Casimir bounds for Cu₁₄ as a hexacapped hexagonal bipyramid

All 14 sites are Cu²⁺ (s = 1/2). H = Σ J Sᵢ·Sⱼ over 36 bonds (model values, cm⁻¹):
J = 30 on 1–7, 1–12, 2–7, 2–8, 3–8, 3–9, 4–9, 4–10, 5–10, 5–11, 6–11, 6–12
J = −20 on 1–2, 1–6, 2–3, 3–4, 4–5, 5–6, 7–13, 8–14, 9–13, 10–14, 11–13, 12–14
J = 10 on 1–13, 1–14, 2–13, 2–14, 3–13, 3–14, 4–13, 4–14, 5–13, 5–14, 6–13, 6–14
Bound E₀, the lowest of its 16,384 energies, by splitting H into solvable pieces.

Bounds are rounded outwards (lower ones down, upper ones up). Gaps, the slack and its shares come from the printed numbers.

If H is a sum of pieces, E₀ is at least the sum of their lowest eigenvalues. S(A) sums the spins on the sites A, so S(A)² = Σ s(s+1) + 2Σ Sᵢ·Sⱼ. Two such spins of sizes a and b, coupled to c (written a ⊗ b → c), have S(A)·S(B) = [c(c+1) − a(a+1) − b(b+1)]/2. Images are under the 12 symmetries generated by (2 6)(3 5)(7 12)(8 11)(9 10)(13 14) and (1 2)(3 6)(4 5)(8 12)(9 11).

Minimizing each bond, E₀ ≥ −12×20×(1/2)×(1/2) − 12×30×(1/2)×(1/2 + 1) − 12×10×(1/2)×(1/2 + 1) = −420. That would need S₁₃·S(1…6) = −6×0.75 = −4.5, below its minimum −2.

A star is a site with some of its neighbours. A linear program shares the couplings among stars:
  10 S₁·S(7,12,13,14) ≥ −10×(1/2)×(2 + 1) = −15 [6 images]
  20 S₁·S(7,12) ≥ −20×(1/2)×(1 + 1) = −20; likewise S₂·S(7,8), S₃·S(8,9), S₄·S(9,10), S₅·S(10,11) and S₆·S(11,12)
  −20 S₁·S₂ ≥ −20×(1/2)×(1/2) = −5; likewise S₁·S₆, S₂·S₃, S₃·S₄, S₄·S₅ and S₅·S₆
  −20 S₇·S₁₃ ≥ −20×(1/2)×(1/2) = −5; likewise S₈·S₁₄, S₉·S₁₃, S₁₀·S₁₄, S₁₁·S₁₃ and S₁₂·S₁₄
Pairs in several pieces get their full J: 20 + 10 = 30 on 1–7 (and pairs equivalent by symmetry). So E₀ ≥ −6×15 − 6×20 − 6×5 − 6×5 = −270. Triangles and tetrahedra such as S(1,2,7,13)² gain nothing. Bicliques such as S(13,14)·S(1…6) gain nothing.

Any state's mean energy bounds E₀ from above. A collinear state with 7…14 down satisfies every bond and gives −12×7.5 − 12×5 − 12×2.5 = −180. In a coupled state Sᵢ acts as gᵢS(A) (projection theorem), with g = 1 at first. Joining A to B adds the energy K times the product S(A)·S(B), where K = Σ J gᵢgⱼ over the bonds between them:
  Align S(1,2) to 1: g = 1/2, inner bonds −20×0.25 = −5.
  Align S(3,4) to 1: g = 1/2, inner bonds −20×0.25 = −5.
  Align S(5,6) to 1: g = 1/2, inner bonds −20×0.25 = −5.
  Align S(7,8,10,12,13,14) to 3: g = 1/6, inner bonds −4×20×0.25 = −20.
  S(1,2) with S(7,8,10,12,13,14), 1 ⊗ 3 → 2: product (6 − 2 − 12)/2 = −4, K = 4×30×(1/6)×(1/2) + 4×10×(1/6)×(1/2) = 40/3, energy −160/3; g scales by (2 − 4)/6 = −1/3 and 4/3.
  S(1,2,7,8,10,12,13,14) with S₁₁, 2 ⊗ 1/2 → 5/2: product (8.75 − 6 − 0.75)/2 = 1, K = −20×(2/9) = −40/9, energy −40/9; g scales by (6 + 1)/8.75 = 4/5 and 1/5.
  S(1,2,7,8,10…14) with S(5,6), 5/2 ⊗ 1 → 3/2: product (3.75 − 8.75 − 2)/2 = −3.5, K = −20×(−2/15)×(1/2) + 2×30×(8/45)×(1/2) + 2×30×(1/5)×(1/2) + 4×10×(8/45)×(1/2) = 146/9, energy −511/9; g scales by (8.75 − 3.5)/3.75 = 7/5 and −2/5.
  S(1,2,5,6,7,8,10…14) with S₉, 3/2 ⊗ 1/2 → 2: product (6 − 3.75 − 0.75)/2 = 0.75, K = −20×(56/225) = −224/45, energy −56/15; g scales by (3.75 + 0.75)/6 = 3/4 and 1/4.
  S(1,2,5…14) with S(3,4), 2 ⊗ 1 → 1: product (2 − 6 − 2)/2 = −3, K = −20×(−7/50)×(1/2) − 20×(−3/20)×(1/2) + 2×30×(14/75)×(1/2) + 2×30×(1/4)×(1/2) + 4×10×(14/75)×(1/2) = 296/15, energy −59.2.
So E₀ ≤ −3×5 − 20 − 160/3 − 40/9 − 511/9 − 56/15 − 59.2 = −9562/45, with S = 1.

method | certified E₀ | relative gap to −236.20
36 bonds | ≥ −420.00 | 78%
+ 1370 stars | ≥ −270.00 | 14%
+ 36 triangles and tetrahedra | ≥ −270.00 | 14%
+ 129 bicliques | ≥ −270.00 | 14%
+ mixtures of S(A)², S(B)², S(A)·S(B) on pairs, ≤ 6 connected sites, stars or bicliques (0.2 s) | ≥ −270.00 | 14%
SDP, ⟨O†O⟩ ≥ 0 for O linear in the spins (13 moments, <0.1 s) | ≥ −540.01 | 129%
SDP, O quadratic (297 moments, 0.3 s) | ≥ −237.57 | 0.58%
collinear | ≤ −180.00 | 24%
coupled | ≤ −212.48 | 10%
diagonalization (blocks ≤ 1001, 1 s) | −236.21 to −236.20 | 0

Uncertified ⟨Sᵢ·Sⱼ⟩, averaged over images, in the ground state (coupled state in brackets): 0.220 (0.236) on 1–2, −0.413 (−0.330) on 1–7, −0.282 (−0.308) on 1–13, 0.226 (0.235) on 7–13. The last split's slack, −236.2 + 270 = 33.8, divides among its pieces by how far their means in that state (from unrounded correlations) exceed their minima:
piece | mean | minimum | share with images
20 S₁·S(7,12) | −16.54 | −20 | 61%
10 S₁·S(7,12,13,14) | −13.91 | −15 | 19%
−20 S₁·S₂ | −4.40 | −5 | 11%
−20 S₇·S₁₃ | −4.52 | −5 | 9%

Diagonalization finds S = 1 for the ground state. It puts other total spins, led by 2, above −212.33, so at least 23.87 cm⁻¹ higher.